How low can the lattice energy of rigid-ion CaGeO₃ be, over all crystal structures?

Ions are modelled as classical hard spheres with central point charges: Ca²⁺ of radius 1 Å, Ge⁴⁺ of radius 0.5 Å and O²⁻ of radius 1.4 Å. Two ions that don't overlap have the energy Z_i Z_j/r, with r in Å, so the unit is e²/(4πε₀ Å), about 14.4 eV. The radii only define a model, which needn't reproduce a real compound. Bound E₀, the infimum of the Ewald energy per formula unit over all periodic arrangements with the composition CaGeO₃, at any density and with any cell.

Bounds are rounded outwards (lower ones down, upper ones up), and the separate crystals' energies up. Gaps come from the printed bounds, as does the final percentage saved, which is rounded up.

Onsager spreads each charge over its ion's surface. By Newton's theorem no pair energy changes, and the total with the self-energies Z²/(2R) is a nonnegative field energy. So E₀ ≥ −(4/1 + 16/0.5 + 12/1.4)/2 ≈ −(4 + 32 + 8.5714)/2 ≥ −22.29. Shells of like sign may overlap, since that only lowers their repulsion. So the cations' shells can grow by δ if the anions' shrink by δ. The best δ solves 4/(1 + δ)² + 16/(0.5 + δ)² = 12/(1.4 − δ)², and δ = 0.54 gives E₀ ≥ −(4/1.54 + 16/1.04 + 12/0.86)/2 ≈ −(2.5974 + 15.3846 + 13.9535)/2 ≥ −15.97.

The contact distances are Ca–Ca 2, Ca–Ge 1.5, Ca–O 2.4, Ge–Ge 1, Ge–O 1.9, O–O 2.8, and the radius ratios are 0.71 and 0.36. Each structure type (or its antitype) below has its free parameters tuned within a range and is shrunk until ions touch. Only the nearest shells are listed.
type | O around Ca | O around Ge | touching, to 0.5% | volume (Å³) | E, at most
tilted perovskite (c/a = 2.5) | 3 at 2.41, 6 at 2.80 | 6 at 1.98, 6 at 4.14 | Ca–O, O–O | 59.4 | −12.614
cubic perovskite | 12 at 2.80, 24 at 4.85 | 6 at 1.98, 24 at 4.43 | O–O | 62.1 | −12.503
ilmenite (c/a = 3.49) | 6 at 2.40–2.41, 3 at 3.63 | 3 at 1.91, 3 at 2.12 | Ca–O, Ge–O, O–O | 62.4 | −12.316
BaNiO₃ (c/a = 0.8) | 12 at 2.86–2.88, 15 at 4.93–4.94 | 6 at 1.98, 6 at 3.80 | O–O | 65.8 | −11.599
The first is R-3c (hexagonal axes) with a = 5.479 and c/a = 2.504, Ca at (0, 0, 1/4), Ge at (0, 0, 0), O at (0.439, 0, 1/4). Separate crystals, CaO (rock salt type, −2.9126) + GeO₂ (rutile type, −9.6114), give −12.524.
The tilted perovskite type lies 3.356 above the better smearing bound. No shells overlap in it, so all of that is field energy.

More generally, replace each pair energy by a smooth h_ij(r) that is no larger beyond contact. If the matrix of Fourier transforms ĥ_ij(k) is positive semidefinite, the sum of h over all pairs and self-pairs is a sum of squares over k, so E₀ ≥ −[h_CaCa(0) + h_GeGe(0) + 3h_OO(0)]/2. A semidefinite program takes h_ij as a Gaussian-smoothed pair energy plus a polynomial in r² times a Gaussian, and interval arithmetic verifies it. Its dual is the relaxed optimum, a set of neighbour shells (uncertified, and counted only above 0.02 neighbours) that no crystal need have. Gaps are relative to the best lattice energy found.
method | O touching Ca | O touching Ge | h_CaCa(0), h_GeGe(0), h_OO(0) | lower bound | gap | seconds (per Gaussian width)
ionic radii | – | – | 4.000, 32.000, 2.857 | −22.29 | 77% | –
shifted radii | – | – | 2.597, 15.385, 4.651 | −15.97 | 27% | –
degree 3 | 3.7 | 8.3 | 2.125, 11.396, 4.746 | −13.88 | 10% | 2.0
degree 7 | 3.26 | 7.47 | 2.0652, 11.1805, 4.5790 | −13.492 | 7.0% | 2.4
degree 15 | 3.35 | 7.34 | 2.073, 11.226, 4.539 | −13.458 | 6.7% | 5.3
degree 23 | 3.35 | 7.34 | 2.073, 11.226, 4.538 | −13.457 | 6.7% | 7.2
So −13.457 ≤ E₀ ≤ −12.614.

nearest shells | relaxed optimum | tilted perovskite type
Ca around Ca | 3.83 at 4.17, 3.42 at 6.36 | 6 at 3.90, 6 at 5.48
Ge around Ca | 3.48 at 3.67, 6.35 at 5.84 | 6 at 3.36, 2 at 3.43
O around Ca | 3.35 at 2.40, 6.57 at 4.10 | 3 at 2.41, 6 at 2.80
Ge around Ge | 10.7 at 3.19, 2.19 at 3.87 | 6 at 3.90, 6 at 5.48
O around Ge | 7.34 at 1.90, 19.3 at 3.57 | 6 at 1.98, 6 at 4.14
O around O | 12.5 at 2.80, 10.2 at 4.21 | 8 at 2.80, 2 at 3.47
Without the hard cores between like charges, the bound falls to −14.28, and the optimum has O–O pairs at 2.26.

So forming CaGeO₃ from the separate crystals above can save at most 7.5% of their lattice energy.